Casimir bounds for spins 5/2 on a hexacapped hexagonal bipyramid

All 14 sites have spin s = 5/2. H = Σ J Sᵢ·Sⱼ over 36 bonds:
J = 4 on 1–2, 1–6, 2–3, 3–4, 4–5, 5–6
J = 2 on 7–13, 8–14, 9–13, 10–14, 11–13, 12–14
J = 1 on 1–13, 1–14, 2–13, 2–14, 3–13, 3–14, 4–13, 4–14, 5–13, 5–14, 6–13, 6–14
J = −1 on 1–7, 1–12, 2–7, 2–8, 3–8, 3–9, 4–9, 4–10, 5–10, 5–11, 6–11, 6–12
Bound E₀, the lowest of its 7.8×10¹⁰ energies, by splitting H into solvable pieces.

Bounds are rounded outwards (lower ones down, upper ones up). Gaps, the slack and its shares come from the printed numbers.

If H is a sum of pieces, E₀ is at least the sum of their lowest eigenvalues. S(A) sums the spins on the sites A, so S(A)² = Σ s(s+1) + 2Σ Sᵢ·Sⱼ. Two such spins of sizes a and b, coupled to c (written a ⊗ b → c), have S(A)·S(B) = [c(c+1) − a(a+1) − b(b+1)]/2. Images are under the 12 symmetries generated by (2 6)(3 5)(7 12)(8 11)(9 10)(13 14) and (1 2)(3 6)(4 5)(8 12)(9 11).

Minimizing each bond, E₀ ≥ −6×4×(5/2)×(5/2 + 1) − 12×(5/2)×(5/2) − 12×(5/2)×(5/2 + 1) − 6×2×(5/2)×(5/2 + 1) = −495. That would need S₁₃·S(1…7,9,11) = −9×8.75 = −78.75, below its minimum −58.75.

A star is a site with some of its neighbours. A linear program shares the couplings among stars:
  S₁·S(2,6,13) ≥ −(5/2)×(15/2 + 1) = −21.25 [12 images]
  2 S₁₃·S(7,9,11) ≥ −2×(5/2)×(15/2 + 1) = −42.5; likewise S₁₄·S(8,10,12)
  −S₁·S₇ ≥ −(5/2)×(5/2) = −6.25 [12 images]
Pairs in several pieces get their full J: 4×1 = 4 on 1–2 (and pairs equivalent by symmetry). So E₀ ≥ −12×21.25 − 2×42.5 − 12×6.25 = −415. No weights do better: ⟨Sᵢ·Sⱼ⟩ = −7.5 on 1–2; 6.25 on 1–7; −6.25 on 1–13; −85/12 on 7–13 (and images) obeys all such inequalities at this energy. But it makes S(1,2,13)² = 26.25 + 2×(−7.5 − 2×6.25) = −13.75, below its minimum 0.75.

Adding triangles and tetrahedra:
  2 S₁₃·S(7,9,11) ≥ −2×(5/2)×(15/2 + 1) = −42.5; likewise S₁₄·S(8,10,12)
  1.5 S₁·S(2,6) ≥ −1.5×(5/2)×(5 + 1) = −22.5; likewise S₂·S(1,3), S₃·S(2,4), S₄·S(3,5), S₅·S(4,6) and S₆·S(1,5)
  0.5 S(1,2,13)² ≥ 0.5×(1/2)×(3/2) = 0.375; likewise S(1,6,14)², S(2,3,14)², S(3,4,13)², S(4,5,14)² and S(5,6,13)²
  −S₁·S₇ ≥ −(5/2)×(5/2) = −6.25 [12 images]
Pairs in several pieces get their full J: 2×1.5 + 1 = 4 on 1–2 (and pairs equivalent by symmetry). Subtract the squares' s(s+1) terms, 9×8.75 = 78.75. So E₀ ≥ −2×42.5 − 6×22.5 + 6×0.375 − 12×6.25 − 78.75 = −371.5. Bicliques such as S(13,14)·S(1…6) gain nothing.

S(A)², S(B)² and S(A)·S(B) commute, so mixed pieces are solvable too, bonded or not:
  (7/25) S₁₃·S(1…7,9,11) + (3/100) S(1…7,9,11)² is least at 5/2 ⊗ 23/2 → 9: (7/25)×(−125/4) + (3/100)×(575/4) = −71/16 [2 images]
  −(39/100) S₁·S(3,4,5,7,13) + (27/200) S(3,4,5,7,13)² is least at 5/2 ⊗ 7/2 → 6: −(39/100)×(35/4) + (27/200)×(63/4) = −1029/800 [12 images]
  −(13/100) S₇·S(1,4,5,6,11) + (7/200) S(1,4,5,6,11)² is least at 5/2 ⊗ 9/2 → 7: −(13/100)×(45/4) + (7/200)×(99/4) = −477/800 [12 images]
  −(17/50) S(7,9)·S(1,2,3,4) + (29/100) S(1,2,3,4)² is least at 5 ⊗ 2 → 7: −(17/50)×10 + (29/100)×6 = −83/50 [6 images]
  (4/25) S₁·S(2,6,13) + (7/200) S(2,6,13)² is least at 5/2 ⊗ 11/2 → 3: (4/25)×(−65/4) + (7/200)×(143/4) = −1079/800 [12 images]
  (59/50) S₁₃·S(7,9,11) + (1/10) S(7,9,11)² is least at 5/2 ⊗ 15/2 → 5: (59/50)×(−85/4) + (1/10)×(255/4) = −187/10 [2 images]
  −(17/25) S₁·S₃ ≥ −(17/25)×(5/2)×(5/2) = −17/4; likewise S₁·S₅, S₂·S₄, S₂·S₆, S₃·S₅ and S₄·S₆
Pairs in several pieces get their full J: 3×29/50 + 4×27/100 + 4×4/25 + 6×7/100 + 2×3/50 = 4 on 1–2; 2×29/50 + 2×27/100 + 6×7/100 + 2×3/50 − 4×39/100 − 17/25 = 0 on 1–3; 2×29/50 + 4×7/100 + 2×3/50 − 4×39/100 = 0 on 1–4; 2×7/100 + 3/50 − 13/100 − 2×17/50 − 39/100 = −1 on 1–7; 27/100 + 2×7/100 + 3/50 − 13/100 − 17/50 = 0 on 1–8; 2×27/100 + 3/50 − 2×13/100 − 17/50 = 0 on 1–9; 7/25 + 3×27/100 + 4/25 + 2×7/100 − 39/100 = 1 on 1–13; 1/5 + 3/50 − 2×13/100 = 0 on 7–9; 59/50 + 7/25 + 2×27/100 = 2 on 7–13 (and pairs equivalent by symmetry). Subtract the squares' s(s+1) terms, (489/25)×(35/4) = 3423/20. So E₀ ≥ −2×71/16 − 12×1029/800 − 12×477/800 − 6×83/50 − 12×1079/800 − 2×187/10 − 6×17/4 − 3423/20 = −14583/50.

Any state's mean energy bounds E₀ from above. A collinear state with 2, 4, 6…12 down frustrates 1–7, 1–12, 1–13, 1–14, 3–8, 3–9, 3–13, 3–14, 5–10, 5–11, 5–13, 5–14 and gives −6×25 − 6×12.5 − 12×6.25 + 12×6.25 = −225. In a coupled state Sᵢ acts as gᵢS(A) (projection theorem), with g = 1 at first. Joining A to B adds the energy K times the product S(A)·S(B), where K = Σ J gᵢgⱼ over the bonds between them:
  Align S(1,3,5) to 15/2: g = 1/3.
  Align S(2,4,6) to 15/2: g = 1/3.
  Align S(7,9,11) to 15/2: g = 1/3.
  Align S(8,10,12) to 15/2: g = 1/3.
  S(7,9,11) with S₁₃, 15/2 ⊗ 5/2 → 5: product (30 − 63.75 − 8.75)/2 = −21.25, K = 3×2×(1/3) = 2, energy −42.5; g scales by (63.75 − 21.25)/30 = 17/12 and −5/12.
  S(1,3,5) with S(2,4,6), 15/2 ⊗ 15/2 → 3: product (12 − 63.75 − 63.75)/2 = −57.75, K = 6×4×(1/3)×(1/3) = 8/3, energy −154; g scales by 1/2 and 1/2.
  S(1…6) with S(8,10,12), 3 ⊗ 15/2 → 21/2: product (120.75 − 12 − 63.75)/2 = 22.5, K = −6×1×(1/6)×(1/3) = −1/3, energy −7.5; g scales by (12 + 22.5)/120.75 = 2/7 and 5/7.
  S(1…6,8,10,12) with S₁₄, 21/2 ⊗ 5/2 → 8: product (72 − 120.75 − 8.75)/2 = −28.75, K = 6×1×(1/21) + 3×2×(5/21) = 12/7, energy −345/7; g scales by (120.75 − 28.75)/72 = 23/18 and −5/18.
  S(1…6,8,10,12,14) with S(7,9,11,13), 8 ⊗ 5 → 13: product (182 − 72 − 30)/2 = 40, K = −6×1×(23/378)×(17/36) + 6×1×(−5/12)×(23/378) = −184/567, energy −7360/567.
So E₀ ≤ −42.5 − 154 − 7.5 − 345/7 − 7360/567 < −266.26, with S = 13.

method | certified E₀ | relative gap to −272.61
36 bonds | ≥ −495.00 | 82%
+ 1370 stars | ≥ −415.00 | 52%
+ 36 triangles and tetrahedra | ≥ −371.50 | 36%
+ 129 bicliques | ≥ −371.50 | 36%
52 pieces as above | ≥ −291.66 | 7.0%
best mixed pieces found on pairs, ≤ 6 connected sites, stars or bicliques (0.2 s) | ≥ −291.44 | 6.9%
SDP, ⟨O†O⟩ ≥ 0 for O linear in the spins (13 moments, <0.1 s) | ≥ −341.26 | 25%
SDP, O quadratic (412 moments, 0.6 s) | ≥ −274.37 | 0.65%
collinear | ≤ −225.00 | 17%
coupled | ≤ −266.26 | 2.3%
matrix-product state (80 multiplets kept, S = 13, 9 s) | ≤ −272.61 | 0

Uncertified ⟨Sᵢ·Sⱼ⟩, averaged over images, in the matrix-product state (coupled state in brackets): −6.61 (−6.42) on 1–2, 1.29 (1.20) on 1–7, −1.28 (−1.19) on 1–13, −6.94 (−6.96) on 7–13. The last split's slack, −272.61 + 291.66 = 19.05, divides among its pieces by how far their means in that state (from unrounded correlations) exceed their minima:
piece | mean | minimum | share with images
−0.39 S₁·S(3,4,5,7,13) + 0.135 S(3,4,5,7,13)² | −0.52 | −1029/800 | 48%
−0.34 S(7,9)·S(1,2,3,4) + 0.29 S(1,2,3,4)² | −0.98 | −1.66 | 21%
0.16 S₁·S(2,6,13) + 0.035 S(2,6,13)² | −1.167 | −1079/800 | 11%
−0.68 S₁·S₃ | −4.00 | −4.25 | 8%
−0.13 S₇·S(1,4,5,6,11) + 0.035 S(1,4,5,6,11)² | −0.511 | −477/800 | 5%
1.18 S₁₃·S(7,9,11) + 0.1 S(7,9,11)² | −18.22 | −18.7 | 5%
0.28 S₁₃·S(1…7,9,11) + 0.03 S(1…7,9,11)² | −4.370 | −4.4375 | 1%
Rounding makes the shares total 99%.